Using the spin of an open shell in a 2-RDM bound: 6 electrons in 6 orbitals of triplet glyoxylic acid

Triplet glyoxylic acid (C₂H₂O₃, SMILES O=CC(=O)O, with its heavy atoms numbered from the left). It lies in the xy plane. Bond lengths in Å: O1–C2 1.24; C2–C3 1.46; C3–O4 1.22. We keep 6 electrons in 6 localized ROHF/6-31G orbitals of the triplet, and freeze the other 32. Filled in the mean field: 1 = σ(C2–C3), 2 = πz(C3–O4). Half filled: 3 = p(O1), 4 = πz*(O1–C2). Empty: 5 = πz*(C2–C3–O4), 6 = σ*(C2–C3).

H = Σ h_pq E_pq + ½ Σ (pq|rs)(E_pq E_rs − δ_qr E_ps), where E_pq = a_p†a_q + b_p†b_q, and a and b annihilate up and down electrons. Our bounds are for this finite model, defined by these rounded integrals, with h_pq = h_qp, (pq|rs) = (qp|rs) = (rs|pq) and all others zero. Repulsion integrals under 6 were replaced by their mean field. All energies are in millihartree.
h11 = −3040, h22 = −2263, h33 = −2022, h44 = −2100, h55 = −1988, h66 = −1949, h13 = −61, h16 = 17, h24 = 85, h25 = 119, h36 = 104, h45 = −14
(11|11) = 710, (11|22) = 348, (11|33) = 319, (11|44) = 446, (11|55) = 456, (11|66) = 648, (22|22) = 583, (22|33) = 180, (22|44) = 277, (22|55) = 463, (22|66) = 361, (33|33) = 753, (33|44) = 386, (33|55) = 243, (33|66) = 321, (44|44) = 446, (44|55) = 338, (44|66) = 438, (55|55) = 498, (55|66) = 468, (66|66) = 640
(12|12) = 13, (13|13) = 22, (14|14) = 41, (15|15) = 23, (16|16) = 147, (24|24) = 38, (25|25) = 119, (26|26) = 9, (34|34) = 8, (36|36) = 19, (45|45) = 69, (46|46) = 22, (56|56) = 31
(11|13) = 62, (11|24) = −54, (11|25) = −81, (11|36) = −33, (11|45) = −19, (22|13) = 32, (22|16) = −63, (22|24) = 72, (22|25) = 74, (22|36) = −32, (22|45) = 94, (33|13) = −66, (33|16) = 34, (33|24) = −32, (33|25) = −18, (33|36) = 71, (33|45) = −74, (44|16) = 68, (44|24) = −33, (44|25) = −13, (44|36) = 8, (44|45) = −71, (55|13) = 40, (55|16) = −70, (55|25) = −41, (55|36) = −36, (55|45) = 54, (66|13) = 52, (66|24) = −45, (66|25) = −76, (66|36) = −32, (66|45) = −19
(12|14) = −18, (12|15) = −13, (12|26) = −8, (12|56) = 19, (13|16) = −20, (13|25) = −14, (13|36) = −17, (13|45) = 16, (14|15) = 6, (14|46) = 20, (14|56) = −26, (15|26) = 13, (15|46) = −12, (15|56) = −19, (16|24) = −7, (16|25) = 38, (16|36) = 27, (16|45) = −67, (24|25) = 57, (24|45) = 27, (25|36) = 11, (25|45) = 7, (26|46) = −6, (26|56) = −12, (35|56) = −6, (36|45) = −18

How cheaply can we narrow the window on the energy E of the lowest triplet, and how much comes from its spin alone? The variational 2-RDM (two-electron reduced density matrix) lower bound, or bootstrap, is a semidefinite program. Its unknowns are the one- and two-body moments (expectation values), and it minimizes ⟨H⟩ under conditions that the true state meets. The moments that it finds, the minimizer, need not be those of any state. They can be taken real, and averaged over spin rotations and the changes of orbitals' signs that leave H unchanged. For an open shell, averaging over rotations makes the program smaller but the bound weaker. We start with the sum rules ⟨N⟩ = 6, ⟨E_pq N⟩ = 6⟨E_pq⟩ and ⟨S²⟩ = 2, and with ⟨O†O⟩ ≥ 0 for every O that removes two electrons (the P condition), adds two (Q) or moves one (G). Our plan from the start is to take the state with Sz = S in place of the average over rotations. In the first step we compare that with some cheap conditions, and then we set a target for the gap. At each later step we try further conditions, going on to larger ones, up to a limit, if none gains much. We shortlist them by their results, and from that list keep the cheapest that meets the target, or else the cheapest that gains at least two thirds as much as the best.

For orbital 1, say, α1 = a1†a1, β1 = b1†b1, α1′ = 1 − α1, n1 = E11, m1 = 2 − n1, q1 = n1 − 1, S1 is its spin, and z1 and s1 project on zero and single occupation. A configuration lists the number of electrons in each orbital. The upper bound comes from a trial state, here the lowest triplet eigenvector, at −9389.634. Its main configurations, with their weights rounded down, are 221100 95.3%, 201120 1.3%, 211110 0.98%, 211200 0.58%, 201210 0.48%, 021102 0.41%. Numbers are computed in floating point unless they are called proved. Proved bounds are rounded outwards. Unproved energies and gains can be off by 1 in their last digit, as we round them so that they add up. Working uses the printed numbers, an expectation value given without working uses the unrounded moments, and a 0 may be a small number rounded.

Step 1. P, Q and G give −9400.218, which leaves a gap of 10.584. We show a few of the moments, rounded, in units of 10⁻⁴. We mostly pick ones that differ a lot from the trial state's, or that a test below depends on.
moment | meaning | trial state | minimizer
z2 | πz(C3–O4) empty | 189 | 241
S2·S3 | spin correlation of πz(C3–O4) and p(O1) | 40 | 133
S2·S4 | spin correlation of πz(C3–O4) and πz*(O1–C2) | −11 | 29
S3·S5 | spin correlation of p(O1) and πz*(C2–C3–O4) | 25 | 96
S3·S6 | spin correlation of p(O1) and σ*(C2–C3) | −1 | −83
E61² | a pair from σ(C2–C3) to σ*(C2–C3) | −1300 | −1537
E61E54 | electrons from σ(C2–C3) to σ*(C2–C3) and from πz*(O1–C2) to πz*(C2–C3–O4) | 785 | 1025
Against the trial state, the minimizer changes the terms of H that move no electrons by +14.27. Among the others, it saves most on moving two electrons from σ(C2–C3) and πz*(O1–C2) to πz*(C2–C3–O4) and σ*(C2–C3) (−3.78), then a pair from σ(C2–C3) to σ*(C2–C3) (−3.48), then an electron from σ(C2–C3) to σ*(C2–C3) (−3.28).

In this step we search separately for inequalities that involve the total spin, and reserve up to two numbered tests for them, even if other kinds of test promise more. To find the other numbered tests, we scan thousands of simple inequalities at the minimizer, and pick a few that it breaks, favouring short ones with a large estimated gain. For contrast, we sometimes add one that it meets.

(1) Let T = S3 + S6, the spin of p(O1) and σ*(C2–C3), and R = S − T. They must couple to spin 1, so T·S = ½(S² + T² − R²) is 0 if T² = 0, and otherwise has these ranges: T² = ¾, −½ to 1; T² = 2, −1 to 2. So 4 T² − 3 T·S ≥ 0.
⟨T²⟩ = ⟨¾ s3 + ¾ s6 + 2 S3·S6⟩ = ¾(9930) + ¾(44) + 2(−83) = 7314.5
⟨T·R⟩ = ⟨S1·S3 + S2·S3 + S3·S4 + S3·S5 + S1·S6 + S2·S6 + S4·S6 + S5·S6⟩ = −3 + 133 + 2435 + 96 + (−30) + 14 + 24 + (−24) = 2645
With T·S = T² + T·R, ⟨4 T² − 3 T·S⟩ = ⟨T² − 3 T·R⟩ = 7314.5 − 3(2645) = −620.5, which is impossible. The trial state gives 170. Mixing in 620.5/790.5 ≈ 78% of the trial state would repair it, so alone it can close at most that much of the gap.

(2) While πz(C3–O4) holds one electron, the other orbitals have spin ½ or 3/2, to make 1 in all. Then S2·S = ½(S² + S2² − (S − S2)²) is 1 or −½. So S2·S ≤ s2.
⟨S2·S⟩ = ⟨¾ s2 + S1·S2 + S2·S3 + S2·S4 + S2·S5 + S2·S6⟩ = ¾(182) + (−25) + 133 + 29 + (−13) + 14 = 274.5
⟨s2 − S2·S⟩ = 182 − 274.5 = −92.5, which is impossible. The trial state gives 17.5. So alone it can close at most 92.5/110 ≈ 84% of the gap.

(3) The spin of p(O1) can couple to πz(C3–O4) only while that holds one electron, and S2·S3 is −¾ in a singlet and ¼ in a triplet. So S2·S3 ≤ ¼ s2.
⟨¼ s2 − S2·S3⟩ = ¼(182) − 133 = −87.5, which is impossible. The trial state gives 4.7.

Erdahl's T2 condition is ⟨O†O + OO†⟩ ≥ 0 for any sum O of products of a creator followed by two annihilators. The three-body terms cancel. T2′ extends T2 by letting each of its two squares add its own single annihilators, on any of the same orbitals, to O. Braces limit O to some orbitals. Three sets in braces give the orbitals for each of O's three factors. We can ask that a few orbitals have a positive reduced density matrix, with only the electron numbers and spins that the other orbitals can complete. Its higher moments are new unknowns, shared with any other condition on those orbitals.
A condition's cost is its number of Lagrange multipliers: one for an equation or inequality, and r(r + 1)/2 for each spin block with r rows, which makes 2034 for P, Q and G. Its least eigenvalue is that of its matrix at the current minimizer, in the moments' units, with a row for each distinct product of operators. Its gain is the rise in the bound when we add it and solve again. A density matrix has a row for each allowed state. Higher moments are chosen to make the least eigenvalue as large as possible, even where kept conditions share them.
Instead of averaging over rotations, we can take the member |ψ⟩ of the multiplet with Sz = S. Its up and down moments are then separate unknowns, the sum rules say that N↑ − 4, N↓ − 2 and S₊ = Σ a_p†b_p annihilate it, and each block has one change in Sz instead of one spin.
To search for good orbitals for a type of condition, we estimate the gains of many choices, solve with up to three of the most promising, and list the best. Other candidates may just take the orbitals of a numbered test. In all we solve with 16 conditions, and list 11.
condition | cost | least eigenvalue | gain
(3) alone | 1 | – | 0.289
(2) alone | 1 | – | 0.212
(1) alone | 1 | – | 0.321
(2) for every choice of orbitals | 6 | – | 0.442
(1) for every choice of orbitals | 15 | – | 0.700
(3) for every choice of orbitals | 30 | – | 0.718
density matrices of {2,3,4}, {2,3,5}, {2,4,5} and {3,4,5} | 412 | −13 | 3.069
T2′ on {2,4,5} | 606 | −107 | 1.721
T2 on {1,2,5,6}†{2,5}{2,4,5} | 606 | −87 | 2.551
T2′ on {1,2,5,6}†{2,4,5}{2,4,5} | 1159 | −100 | 3.180
P, Q and G for Sz = S | 5772 | – | 8.483
Taking Sz = S gains most in this table, but we put a low cap on the others' cost. Adding all of T1 instead, as defined below, would gain 8.207 at a cost of 2695. As planned, we take Sz = S from now on, and the gap falls to 2.101. We set a target of 0.4.

Step 2. The unit is now 10⁻⁵.
moment | meaning | trial state | minimizer
m1m2 | holes in σ(C2–C3) times holes in πz(C3–O4) | 257 | 1006
m1n6 | holes in σ(C2–C3) times electrons in σ*(C2–C3) | 2345 | 2757
α2 − β2 | spin density of πz(C3–O4) | 1603 | 1869
α4 − β4 | spin density of πz*(O1–C2) | 97255 | 96951
E41E64 | electrons from σ(C2–C3) to πz*(O1–C2) and from πz*(O1–C2) to σ*(C2–C3) | −3080 | −3896

(4) This tests the amplitude for moving an electron from σ(C2–C3) to σ*(C2–C3) with the T2 operators u = b4†b1b6, v = a4†a1b1 and w = a5†a1b6, writing (u,v) for ⟨u†v + vu†⟩.
(u,u) = ⟨β1β4′β6 + β1′β4β6′⟩ = ⟨β6 + β1′β4 − β1′β6 − β4β6⟩ = 777 + 214 − 776 − 123 = 92
(v,v) = ⟨α1β1α4′ + α1′β1′α4⟩ = ⟨1 − α1′ − β1′ − α4 + α1′β1′ + α1′α4 + β1′α4⟩ = 100000 − 716 − 996 − 98847 + 545 + 510 + 608 = 1104
(w,w) = ⟨α1α5′β6 + α1′α5β6′⟩ = ⟨β6 + α1′α5 − α1′β6 − α5β6⟩ = 777 + 303 − 539 − 421 = 120
(u,v) = ⟨−a4†b6†b4a1⟩ = 372
(u,w) = ⟨a5†b1†b4a1⟩ = 75
(v,w) = ⟨−a4†b6†b1a5⟩ = 344
For O = 2u − v + w, (O,O) = 4(92) + 1104 + 120 − 4(372) + 4(75) − 2(344) = −284, which is impossible. The trial state gives 354.

T1 is like T2, but for products of three annihilators.
(5) This tests the amplitude for moving a pair from σ(C2–C3) to πz(C3–O4) with the T1 operators u = a1b1a6, v = a1a3b6 and w = a2b2a6.
(u,u) = ⟨α1β1α6 + α1′β1′α6′⟩ = ⟨α6 + α1′β1′ − α1′α6 − β1′α6⟩ = 920 + 545 − 710 − 733 = 22
(v,v) = ⟨α1α3β6 + α1′α3′β6′⟩ = ⟨α1′ − α1′α3 − α1′β6 + α3β6⟩ = 716 − 700 − 539 + 746 = 223
(w,w) = ⟨α2β2α6 + α2′β2′α6′⟩ = ⟨α6 + α2′β2′ − α2′α6 − β2′α6⟩ = 920 + 1957 − 99 − 359 = 2419
(u,v) = ⟨−a3†b6†b1a6⟩ = −90
(u,w) = ⟨a2†b2†b1a1⟩ = 312
(v,w) = 0
For O = 8u + 3v − w, (O,O) = 64(22) + 9(223) + 2419 + 48(−90) − 16(312) − 6(0) = −3478, which is impossible. The trial state gives 1355.

Spin-resolved P, Q and G count only the part of O|ψ⟩ whose spin equals its Sz = M ≥ 0. With O′ = [S₊, O] and O″ = [S₊, O′], its squared norm is ⟨O†O⟩ − ⟨O′†O′⟩/(2M + 2) + ⟨O″†O″⟩/(2(2M + 2)(2M + 3)).
We solve with 12 conditions, and list 9.
condition | cost | least eigenvalue | gain
(4) with any coefficients | 6 | −48 | 0.021
T2 on {2,4,5}†{1,6}{1,6} | 252 | −111 | 0.233
T1 on {1,2,3,6} | 620 | −54 | 0.126
T1 on {1,2,5,6} | 620 | −128 | 0.378
T2′ on {2,4,5}†{1,6}{1,6} | 662 | −111 | 0.237
density matrices of {1,2,6}, {1,3,6}, {1,4,6} and {1,5,6} | 820 | – | 0.546
spin-resolved Q | 906 | −15 | 0.018
spin-resolved P | 906 | −34 | 0.016
spin-resolved G | 3960 | −64 | 0.197
We keep T1 on {1,2,5,6}, and the gap falls to 1.723.

Step 3.
moment | meaning | trial state | minimizer
m1m2 | holes in σ(C2–C3) times holes in πz(C3–O4) | 257 | 798
m1n6 | holes in σ(C2–C3) times electrons in σ*(C2–C3) | 2345 | 2653
α2 − β2 | spin density of πz(C3–O4) | 1603 | 1879
α4 − β4 | spin density of πz*(O1–C2) | 97255 | 96980
E61² | a pair from σ(C2–C3) to σ*(C2–C3) | −13001 | −13534

(6) This tests the amplitude for moving an electron from σ(C2–C3) to p(O1) with the T1 operators u = a1b1a6, v = a1a3b6 and w = b2a5a6.
(u,u) = ⟨α1β1α6 + α1′β1′α6′⟩ = ⟨α6 + α1′β1′ − α1′α6 − β1′α6⟩ = 907 + 537 − 690 − 715 = 39
(v,v) = ⟨α1α3β6 + α1′α3′β6′⟩ = ⟨α1′ − α1′α3 − α1′β6 + α3β6⟩ = 695 − 674 − 498 + 731 = 254
(w,w) = ⟨β2α5α6 + β2′α5′α6′⟩ = ⟨β2′ − β2′α5 − β2′α6 + α5α6⟩ = 3900 − 2769 − 372 + 347 = 1106
(u,v) = ⟨−a3†b6†b1a6⟩ = −114
(u,w) = ⟨−a5†b2†b1a1⟩ = 165
(v,w) = 0
For O = 8u + 3v − w, (O,O) = 64(39) + 9(254) + 1106 + 48(−114) − 16(165) − 6(0) = −2224, which is impossible. The trial state gives 1358.

We solve with 12 conditions, and list 9.
condition | cost | least eigenvalue | gain
(6) with any coefficients | 6 | −30 | 0.034
T1 on {2,4,5} | 92 | −38 | 0.064
T2 on {2,4,5}†{1,6}{1,6} | 252 | −93 | 0.144
T1 on {6}{1,2}{1,3,5} | 302 | −34 | 0.037
T2′ on {1,6}†{4,5}{4,5} | 348 | −73 | 0.026
density matrices of {1,3,6}, {1,4,6}, {2,4,5} and {2,5,6} | 820 | – | 0.382
spin-resolved Q | 906 | −21 | 0.020
spin-resolved P | 906 | −32 | 0.018
spin-resolved G | 3960 | −49 | 0.170
We keep the density matrices of {1,3,6}, {1,4,6}, {2,4,5} and {2,5,6}, and the gap falls to 1.341.

Step 4. The unit is now 10⁻⁴.
moment | meaning | trial state | minimizer
m1m2 | holes in σ(C2–C3) times holes in πz(C3–O4) | 26 | 75
m1n6 | holes in σ(C2–C3) times electrons in σ*(C2–C3) | 234 | 257
α2 − β2 | spin density of πz(C3–O4) | 160 | 180
α4 − β4 | spin density of πz*(O1–C2) | 9725 | 9706
E61E54 | electrons from σ(C2–C3) to σ*(C2–C3) and from πz*(O1–C2) to πz*(C2–C3–O4) | 785 | 826
Against the trial state, the minimizer changes the terms of H that move no electrons by +2.48. Among the others, it saves most on moving two electrons from σ(C2–C3) and πz*(O1–C2) to πz*(C2–C3–O4) and σ*(C2–C3) (−0.64), then an electron from σ(C2–C3) to σ*(C2–C3) (−0.54), then a pair from σ(C2–C3) to σ*(C2–C3) (−0.46).

(7) This tests the amplitude for moving an electron from σ(C2–C3) to p(O1) with the T1 operators u = a1b1a6, v = a1a3b6, w = a2b2a6 and x = b2a4a6.
(u,u) = ⟨α1β1α6 + α1′β1′α6′⟩ = ⟨α6 + α1′β1′ − α1′α6 − β1′α6⟩ = 4
(v,v) = ⟨α1α3β6 + α1′α3′β6′⟩ = ⟨α1′ − α1′α3 − α1′β6 + α3β6⟩ = 24
(w,w) = ⟨α2β2α6 + α2′β2′α6′⟩ = ⟨α6 + α2′β2′ − α2′α6 − β2′α6⟩ = 243
(x,x) = ⟨β2α4α6 + β2′α4′α6′⟩ = ⟨β2′ − β2′α4 − β2′α6 + α4α6⟩ = 102
(u,v) = ⟨−a3†b6†b1a6⟩ = −9
(u,w) = ⟨a2†b2†b1a1⟩ = 26
(u,x) = ⟨−a4†b2†b1a1⟩ = 0
(v,w) = 0
(v,x) = 0
(w,x) = ⟨a4†a2β2′ − a4†a2α6⟩ = −62
For O = 19u + 7v − 2w − x, (O,O) = 361(4) + 49(24) + 4(243) + 102 + 266(−9) − 76(26) − 38(0) − 28(0) − 14(0) + 4(−62) = −924, which is impossible. The trial state gives 340.

We solve with 16 conditions, and list 10.
condition | cost | least eigenvalue | gain
T2 on {2,4,5}†{1,6}{1,6} | 252 | −6.4 | 0.076
T1 on {6}{1,2}{1,2,3,4} | 336 | −3.3 | 0.070
density matrices of {1,2,3}, {1,2,4} and {1,2,6} | 615 | – | 0.134
T1 on {1,2,4,5} | 620 | −5.7 | 0.078
spin-resolved Q | 906 | −1.3 | 0.008
spin-resolved P | 906 | −0.96 | 0.009
T2′ on {1,6}†{2,4,5}{2,4,5} | 1232 | −12 | 0.277
T2 on {1,4,5,6}†{4,5}{1,4,5} | 2136 | −4.4 | 0.015
T1 on {1,2,4,5,6} | 2660 | −12 | 0.590
spin-resolved G | 3960 | −7.6 | 0.141
We keep T1 on {1,2,4,5,6}, and the gap falls to 0.751.

Step 5. The unit is now 10⁻⁵.
moment | meaning | trial state | minimizer
m1n5 | holes in σ(C2–C3) times electrons in πz*(C2–C3–O4) | 643 | 799
m2n6 | holes in πz(C3–O4) times electrons in σ*(C2–C3) | 257 | 465
α2 − β2 | spin density of πz(C3–O4) | 1603 | 1730
α4 − β4 | spin density of πz*(O1–C2) | 97255 | 97145
E61 | an electron from σ(C2–C3) to σ*(C2–C3) | 704 | 703

(8) This tests the amplitude for moving two electrons from p(O1) to σ(C2–C3) and σ*(C2–C3) with the T1 operators u = a1b5b6, v = a3b3b5, w = b1b5a6 and x = b1a3b4.
(u,u) = ⟨α1β5β6 + α1′β5′β6′⟩ = ⟨α1′ − α1′β5 − α1′β6 + β5β6⟩ = 132
(v,v) = ⟨α3β3β5 + α3′β3′β5′⟩ = ⟨1 − α3 − β3 − β5 + α3β3 + α3β5 + β3β5⟩ = 80
(w,w) = ⟨β1β5α6 + β1′β5′α6′⟩ = ⟨β1′ − β1′β5 − β1′α6 + β5α6⟩ = 339
(x,x) = ⟨β1α3β4 + β1′α3′β4′⟩ = ⟨β1′ − β1′α3 − β1′β4 + α3β4⟩ = 1711
(u,v) = ⟨−a1†b6†b3a3⟩ = −20
(u,w) = ⟨−a1†b6†b1a6⟩ = −196
(u,x) = 0
(v,w) = ⟨a6†b1†b3a3⟩ = −49
(v,x) = ⟨−b3†b5†b4b1⟩ = 227
(w,x) = ⟨−a6†b5†b4a3⟩ = −95
For O = 18u + 13v + 12w − x, (O,O) = 324(132) + 169(80) + 144(339) + 1711 + 468(−20) + 432(−196) − 36(0) + 312(−49) − 26(227) − 24(−95) = −6127, which is impossible. The trial state gives 5160.

(9) X = m2 − q4 − n5, or 3 less the electrons in πz(C3–O4), πz*(O1–C2) and πz*(C2–C3–O4), takes integer values, so X² ≥ X.
⟨X⟩ = ⟨m2 − q4 − n5⟩ = 16
⟨X²⟩ = ⟨1 + 3 α2′ + 3 β2′ − α4 − β4 − α5 − β5 + 2 α2′β2′ − 2 α2′α4 − 2 β2′α4 − 2 α2′β4 − 2 β2′β4 − 2 α2′α5 − 2 β2′α5 − 2 α2′β5 − 2 β2′β5 + 2 α4β4 + 2 α4α5 + 2 β4α5 + 2 α4β5 + 2 β4β5 + 2 α5β5⟩ = 68
⟨½X(X − 1)⟩ = ½(68) − ½(16) = 26, so it holds. The trial state gives 49.

We solve with 17 conditions, and list 12. From a long list like this one we also drop some at random, but never the best of all.
condition | cost | least eigenvalue | gain
(8) with any coefficients | 10 | −9.9 | 0.014
(9) for every choice of orbitals | 20 | – | 0.000
T1 on {1,3}{3,6}{4,5} | 462 | −23 | 0.072
density matrices of {1,2,3}, {1,2,4}, {1,2,5} and {1,2,6} | 820 | – | 0.050
spin-resolved P | 906 | −7.9 | 0.004
spin-resolved Q | 906 | −4.3 | 0.008
T2′ on {1,3,6}†{2,4}{2,4,5} | 2160 | −48 | 0.094
T1 on {1,3,4,5,6} | 2660 | −28 | 0.147
spin-resolved G | 3960 | −37 | 0.059
T2′ on {1,4,5,6}†{4,6}{1,3,4,6} | 6582 | −21 | 0.034
all of T1 | 8610 | −69 | 0.520
T2′ on {1,3,5,6} | 9912 | −18 | 0.039
We keep all of T1, and the gap falls to 0.231.

That meets the target. All three spin-resolved conditions, in place of our additions, would leave 1.873. Leaving out each addition in turn would lose 0.000, 0.008, 0.000 and 0.520. So T1 on {1,2,4,5,6}, the costliest that the target can spare, could now be dropped, which would save 2660 and leave a gap of 0.231. For comparison, P, Q and G for Sz = S would leave 0.239 with all of T1 at a cost of 8610, or 0.026 with all of T2′ at a cost of 109632.

For the conditions that we kept, the Lagrange multipliers write H as a constant plus terms with nonnegative expectation values (a sum-of-squares certificate, too long to print). Rounding them and the trial state, checking in exact arithmetic and rounding the result outwards proves −9389.865 ≤ E ≤ −9389.633.
Evaluating the certificate in the trial state shows where the remaining gap is, rounded so as to add up: 0.002 in P, 0.002 in Q, 0.148 in G, 0.005 in the density matrices of {1,3,6}, {1,4,6}, {2,4,5} and {2,5,6} and 0.074 in all of T1. The other conditions have under 0.001 each.